Ising model on the honeycomb lattice, with J₁, J₃, W and h

The infinite honeycomb lattice consists of the integer points (x, y) with x − y not divisible by 3, with metric R² = x² + xy + y². Each site has a spin σ = ±1, and H = Σ J σᵢσⱼ + Σ W σᵢσⱼσₖ − Σ h σᵢ, counting each pair once, with couplings labelled by symmetry class. W acts on every image of the straight row (−1,0), (1,0), (2,0) (3 per site).

class | R² | example | pairs per site
1 | 1 | (1,0) to (0,1) | 3/2
3 | 4 | (−1,0) to (1,0) | 3/2

Bound the ground-state energy per site, E₀, for (J₁, J₃, W, h) = (4, −1, −1, 5), (6, −4, 1, 1), (8, −3, 1, 22), (5, −1, 1, 15) and (8, −2, 1, 7).

With spatial averages M = ⟨σ⟩, C = ⟨σᵢσⱼ⟩ and T = ⟨σᵢσⱼσₖ⟩, the energy per site is E = (3/2)J₁C₁ + (3/2)J₃C₃ + 3WT − hM. An inequality that holds in every state of a small cluster can be averaged over all the cluster's symmetry images. That makes it a linear constraint on these moments in any configuration, periodic or not. Below, a, b, c, … are the values on a cluster's sites, in order, and brackets give the classes of their pairs. Each step adds a constraint that the last optimum violates, and minimizes E again. The steps were picked from a wider search, with the final certificate known.

For (4, −1, −1, 5), E = −5M + 6C₁ − (3/2)C₃ − 3T. Term by term, E ≥ −31/2 at the moments (M, C₁, C₃, T) = (1, −1, 1, 1).
On the pair a (1,0), b (0,1) [in class 1], L₁ = ⟨(1−a)(1−b)⟩ = 1 − 2M + C₁ ≥ 0. It was −2 at the last optimum; now linear programming gives E ≥ −21/2 at (0, −1, 1, 1).
On the straight row a (−1,0), b (1,0), c (2,0) [bc in class 1; abc in T], ⟨(1−a)(1−b)(1−c) + (1−a)(1+b)(1+c)⟩ = 2 − 2M + 2C₁ − 2T, so L₂ = 1 − M + C₁ − T ≥ 0. It was −1; now E ≥ −15/2 at (0, −1, 1, 0).
On a (0,2), b (2,0), c (1,0), d (0,1) [bc, cd, da in class 1; ab in 3], one of a = b, b ≠ c, c ≠ d, d ≠ a must fail. Their failure rates obey (1 − C₃)/2 + 3(1 + C₁)/2 ≥ 1, or L₃ = 2 + 3C₁ − C₃ ≥ 0. It was −2; now E ≥ −37/6 at (1/3, −1/3, 1, 1/3).
On a (1,0), b (2,0), c (−1,1), d (0,1), e (0,2), add these lines, whose means follow the arrows:
  −(a + c + d + e) → −4M
  3de + ab + ad + cd → 6C₁
  −3be → −3C₃
  ac + ce − 2bd → 0, in a further class 2, with R² = 3
Over 2⁵ states the least sum is −5, so L₄ = 5 − 4M + 6C₁ − 3C₃ ≥ 0. It was −4/3; now E ≥ −11/2 at (1/2, 0, 1, 1/2).
The certificate is E + 11/2 = 3L₂ + (1/2)L₄, in which no term is negative. From above, a search of periodic cells suggests σ = −1 only at (0,1), (2,1), with periods (2,2), (−2,4) (8-site 2×2 cell). Per cell 6 of 12 and 0 of 12 pairs are antiparallel, which matches the optimum, so E₀ = −11/2.
Relative to the ordering energy (a uniformly random configuration’s energy minus this one’s), 11/2, the gap went 182%, 91%, 36%, 12%, 0, and dropping one constraint reopens it to 44% (L₂) or 12% (L₄). The simpler choice of σ = −1 only where x − y ≡ 2 mod 3 (2-site cell) has moments (0, −1, −1, 0), so the certificate's nonzero term is L₄ = 2, and it lies (1/2)·2 = 1 above the lower bound.

For (6, −4, 1, 1), E = −M + 9C₁ − 6C₃ + 3T. With L₁ to L₄, E ≥ −12 at (0, −1/3, 1, −1).
On the sites of L₂, ⟨(1+a)(1−b)(1−c) + (1+a)(1+b)(1+c)⟩ = 2 + 2M + 2C₁ + 2T, so L₅ = 1 + M + C₁ + T ≥ 0. It was −1/3; now E ≥ −11 at (1/5, −1/5, 1, −1).
On (−1,0), (1,0), (2,0) [ab in class 3; abc in T], ⟨(1−a)(1+b)(1−c) + (1+a)(1−b)(1−c)⟩ = 2 − 2M − 2C₃ + 2T, so L₆ = 1 − M − C₃ + T ≥ 0. It was −6/5; now E ≥ −29/3 at (−1/3, −1/3, 1, −1/3).
On a (1,−1), b (−1,0), c (1,0), d (2,0), e (0,1), add:
  4c + 2(a + e) − 2b → 6M
  5(ac + ce) + 2cd → 12C₁
  −6bc → −6C₃
  2(ad + ae + de) − 3(ab + be) → 0, in class 2
  2bcd → 2T
Over 2⁵ states the least sum is −10, so L₇ = 5 + 3M + 6C₁ − 3C₃ + T ≥ 0. It was −4/3; now E ≥ −9 at (0, −1/2, 1/2, −1/2).
The certificate is E + 9 = 2L₃ + (5/2)L₆ + (1/2)L₇. Take σ = −1 only where x + y ≡ 0 mod 2 (4-site cell). Per cell 4 of 6 and 0 of 6 pairs are antiparallel, and the moments are (0, −1/3, 1, 0), so E₀ = −9.
Relative to the ordering energy, 9, the gap went 33%, 22%, 7.4%, 0, and dropping one constraint reopens it to 3.2% (L₃), 22% (L₆) or 7.4% (L₇). The simpler choice of σ = −1 only where x − y ≡ 2 mod 3 (2-site cell) has moments (0, −1, −1, 0), so the certificate's nonzero terms are L₆ = 2 and L₇ = 2, and it lies (5/2)·2 + (1/2)·2 = 6 above the lower bound.

For (8, −3, 1, 22), E = −22M + 12C₁ − (9/2)C₃ + 3T. With L₁ to L₇, E ≥ −143/10 at (1/5, −3/5, 1/5, −3/5).
On a (−1,0), b (1,0), c (2,0), d (−1,1), e (0,2), f (−1,3), add:
  −(b + d + e) → −3M
  ad + bc + ef → 3C₁
  −(ab + ce + df) → −3C₃
  abc + adf + cef → 3T
Over 2⁶ states the least sum is −4, so L₈ = 4 − 3M + 3C₁ − 3C₃ + 3T ≥ 0. It was −4/5; now E ≥ −85/6 at (1/3, −1/3, 5/9, −1/9).
The certificate is E + 85/6 = (17/2)L₁ + (1/2)L₄ + (5/2)L₆ + (1/6)L₈. Take σ = −1 only at (0,−1), (5,0), (0,1), (2,1), (1,3), (1,5), with periods (3,3), (−3,6) (18-site 3×3 cell). Per cell 18 of 27 and 6 of 27 pairs are antiparallel, which matches the optimum, so E₀ = −85/6.
Relative to the ordering energy, 85/6, the gap went 0.94%, 0, and dropping one constraint reopens it to 94% (L₁), 4.7% (L₄), 9.4% (L₆) or 0.94% (L₈). For general couplings the multipliers are (2J₃ + W + h)/2 on L₁, (−J₃ − 2W)/2 on L₄, (h − 3J₁ − 4J₃ − 5W)/2 on L₆ and (3J₁ + 4J₃ + 11W − h)/6 on L₈. Varying J₃ alone, the proof holds for −13/4 ≤ J₃ ≤ −2. Below −13/4 the structure is beaten by σ = −1 only at (0,1), (2,1), with periods (2,2), (−2,4) (8-site 2×2 cell), with moments (1/2, 0, 1, 1/2). Above −2 it is beaten by σ = −1 only where x − y ≡ 1, 5 mod 9 (6-site cell), with moments (1/3, −1/3, 1/9, −5/9).

For (5, −1, 1, 15), E = −15M + (15/2)C₁ − (3/2)C₃ + 3T. With L₁ to L₈, E ≥ −10 at (1/3, −1/3, −1/3, −1).
On a (0,−1), b (1,−1), c (3,−1), d (1,0), e (2,0), f (0,1), g (0,2), add:
  −(b + d + e + f) → −4M
  ab + bd + ce + de + df + fg → 6C₁
  −(af + bc + eg) → −3C₃
  2(abc + afg + ceg) → 6T
Over 2⁷ states the least sum is −7, so L₉ = 7 − 4M + 6C₁ − 3C₃ + 6T ≥ 0. It was −4/3; now E ≥ −108/11 at (5/11, −1/11, −5/11, −1).
On (−1,0), (1,0) [in class 3], L₁₀ = ⟨(1−a)(1−b)⟩ = 1 − 2M + C₃ ≥ 0. It was −4/11; now E ≥ −48/5 at (2/5, −1/5, −1/5, −4/5).
On a (1,0), b (2,0), c (4,0), d (0,1), e (2,1), f (3,1), g (0,2), k (1,2), l (1,3), add:
  −2f − 3(a + d + g) − 4(b + k) − 5e → −24M
  2(be + ef + ek) + ab + ad + dg + gk → 10C₁
  bg + de − ak − 2(bc + fl) → −3C₃
  ag + bd + bk + dk + eg − ae − 2(ce + el) → 0, in class 2
  2(abc + akl + cfl) → 6T
Over 2⁹ states the least sum is −15, so L₁₁ = 15 − 24M + 10C₁ − 3C₃ + 6T ≥ 0. It was −4/5; now E ≥ −28/3 at (1/3, −1/3, 1/9, −5/9).
The certificate is E + 28/3 = (19/6)L₁ + (1/6)L₉ + (1/3)L₁₁. Take σ = −1 only where x − y ≡ 1, 5 mod 9 (6-site cell). Per cell 6 of 9 and 4 of 9 pairs are antiparallel, which matches the optimum, so E₀ = −28/3.
Relative to the ordering energy, 28/3, the gap went 7.1%, 5.2%, 2.9%, 0, and dropping one constraint reopens it to 12% (L₁), 1.8% (L₉) or 2.9% (L₁₁). The simpler choice of σ = +1 everywhere has moments (1, 1, 1, 1), so the certificate's nonzero terms are L₉ = 12 and L₁₁ = 4, and it lies (1/6)·12 + (1/3)·4 = 10/3 above the lower bound.

For (8, −2, 1, 7), E = −7M + 12C₁ − 3C₃ + 3T. With L₁ to L₁₁, E ≥ −73/7 at (1/7, −5/7, −1/7, −3/7).
On a cluster of 15 sites, optimized weights (not listed), checked on all 2¹⁵ states, give L₁₂ = 43 − 17M + 52C₁ − 17C₃ + 19T ≥ 0. It was −16/7; now E ≥ −91/9 at (1/9, −7/9, −1/3, −1/3).
The certificate is E + 91/9 = (5/2)L₁ + (23/36)L₃ + (13/36)L₅ + (5/36)L₁₂. Take σ = −1 only at (0,−4), (1,−3), (−1,−2), (2,−2), (−3,−1), (0,−1), (4,−1), (6,−1), (−5,0), (−2,0), (2,0), (7,0), (−4,1), (0,1), (3,1), (5,1), (−2,2), (1,2), (6,2), (−4,3), (−1,3), (2,3), (4,3), (−3,4), (0,4), (−2,5), (1,5), (−1,6), (0,7), (2,7), with periods (−5,10), (8,5) (70-site cell). Per cell 90 of 105 and 64 of 105 pairs are antiparallel, and the moments are (1/7, −5/7, −23/105, −11/35), so −91/9 ≤ E₀ ≤ −69/7. The gap, (23/36)·(8/105) + (13/36)·(4/35) + (5/36)·(124/105) = 16/63, comes from L₃ = 8/105, L₅ = 4/35 and L₁₂ = 124/105. The search did not close it.
Relative to the ordering energy, 69/7, the gap went 5.8%, 2.6%, and dropping one constraint widens it to 12% (L₁), 5.6% (L₃), 4.1% (L₅) or 5.8% (L₁₂). The simpler choice of σ = −1 only at (1,−3), (4,−3), (−3,−2), (−1,−2), (2,−2), (0,−1), (4,−1), (−2,0), (2,0), (5,0), (0,1), (3,1), (−2,2), (4,2), (−1,3), (1,3), (5,3), (−3,4), (2,4), (−2,5), (0,5), (3,5), with periods (9,0), (0,9) (54-site 3√3×3√3 cell) has moments (5/27, −17/27, −1/27, −1/3), so the certificate's nonzero terms are L₃ = 4/27, L₅ = 2/9 and L₁₂ = 38/27, and it lies (23/36)·(4/27) + (13/36)·(2/9) + (5/36)·(38/27) = 10/27 above the lower bound.

The searches whose results were kept took 3 s.